Temple and Schur bounds for V₅ as a triangular bipyramid

All 5 sites are V⁴⁺ (s = 1/2). H = Σ J Sᵢ·Sⱼ over 9 bonds (model values, cm⁻¹):
J = 140 on 1–3
J = 120 on 1–2, 2–3
J = 100 on 1–4, 1–5, 2–4, 2–5, 3–4
J = 80 on 3–5
Bound E(S), the lowest energy of total spin S, and find the ground state's spin.

Bounds are rounded outwards (lower ones down, upper ones up), and the squared elements w and the terms of Schur's sum are rounded up. Errors and differences come from the printed numbers.

With S(…) summing spins, H is H₀ = 140 S₁·S₃ + 120 S(1,3)·S₂ + 100 S(1,2,3)·S(4,5) plus V = −20 S₃·S₅. If S(1,3), S(1,2,3) and S(4,5) have spins a, b and c, H₀ has Kambe's levels ε = 10 a(a+1) + 10 b(b+1) − 50 c(c+1) + 50 S(S+1) − 150. Also −20 S₃·S₅ ≥ −20×(1/2)×(1/2) = −5.

By Weyl, a sector's nth level is at least its nth ε − 5; ρ is this bound for n = 2. Its first Kambe state has ⟨H⟩ = η ≥ E, where each bond of V adds J × projection factors × the dot product of the groups it joins. V's squared elements w to other states follow from 6j symbols, and only nonzero ones are listed. Temple gives E ≥ η − Σw/(ρ − η) if η < ρ. The Schur complement gives E ≥ L if L < ρ and Σ w/(ε − 5 − L) ≤ η − L.

S = 1/2, 5 multiplets: (a, b, c) = (0, 1/2, 1) at ε = −205, (1, 1/2, 1) at −185, (1, 3/2, 1) at −155, (0, 1/2, 0) at −105, …
  η = −205 + 0 = −205, and ρ = −190.
  To (1, 1/2, 1) at −185: w = 20²×1/12 < 33.34
  To (1, 3/2, 1) at −155: w = 20²×1/24 < 16.67
  To (1, 1/2, 0) at −85: w = 20²×1/16 = 25
  Temple: E ≥ −205 − 75.01/15 ≥ −210.01.
  Schur: L = −207.48 works, as 33.34/17.48 + 16.67/47.48 + 25/117.48 ≤ 1.908 + 0.352 + 0.213 = 2.473 ≤ 2.48.

S = 3/2, 4 multiplets: (a, b, c) = (0, 1/2, 1) at ε = −55, (1, 1/2, 1) at −35, (1, 3/2, 1) at −5, (1, 3/2, 0) at 95.
  η = −55 + 0 = −55, and ρ = −40.
  To (1, 1/2, 1) at −35: w = 20²×1/48 < 8.334
  To (1, 3/2, 1) at −5: w = 20²×5/48 < 41.67
  To (1, 3/2, 0) at 95: w = 20²×1/16 = 25
  Temple: E ≥ −55 − 75.004/15 ≥ −60.01.
  Schur: L = −56.57 works, as 8.334/16.57 + 41.67/46.57 + 25/146.57 ≤ 0.503 + 0.895 + 0.171 = 1.569 ≤ 1.57.

Diagonalization certifies −206.6294 ≤ E(1/2) ≤ −206.6293. Errors from that upper end, relative to η − E ≈ −205 + 206.6293 = 1.6293, with Schur and Ritz keeping the lowest Kambe states exactly:
  Weyl: ≥ −210 (207%)
  Temple: ≥ −210.01 (207%)
  1 state: ≥ −207.48 (52%), ≤ −205 (100%)
  2 states: ≥ −206.76 (8.0%), ≤ −206.19 (27%)
  3 states: ≥ −206.6337 (0.27%), ≤ −206.531 (6.0%)
  4 states: ≥ −206.6336 (0.26%), ≤ −206.533 (5.9%)
Second-order perturbation theory, −205 − 33.34/20 − 16.67/50 − 25/120 ≈ −207.21, is too low by 36% of η − E.

For other spins Weyl gives E(5/2) ≥ 240 from (1, 3/2, 1). So S = 1/2 is lowest, by between −56.57 + 206.6293 = 150.0593 and −55 + 206.6294 = 151.6294 cm⁻¹.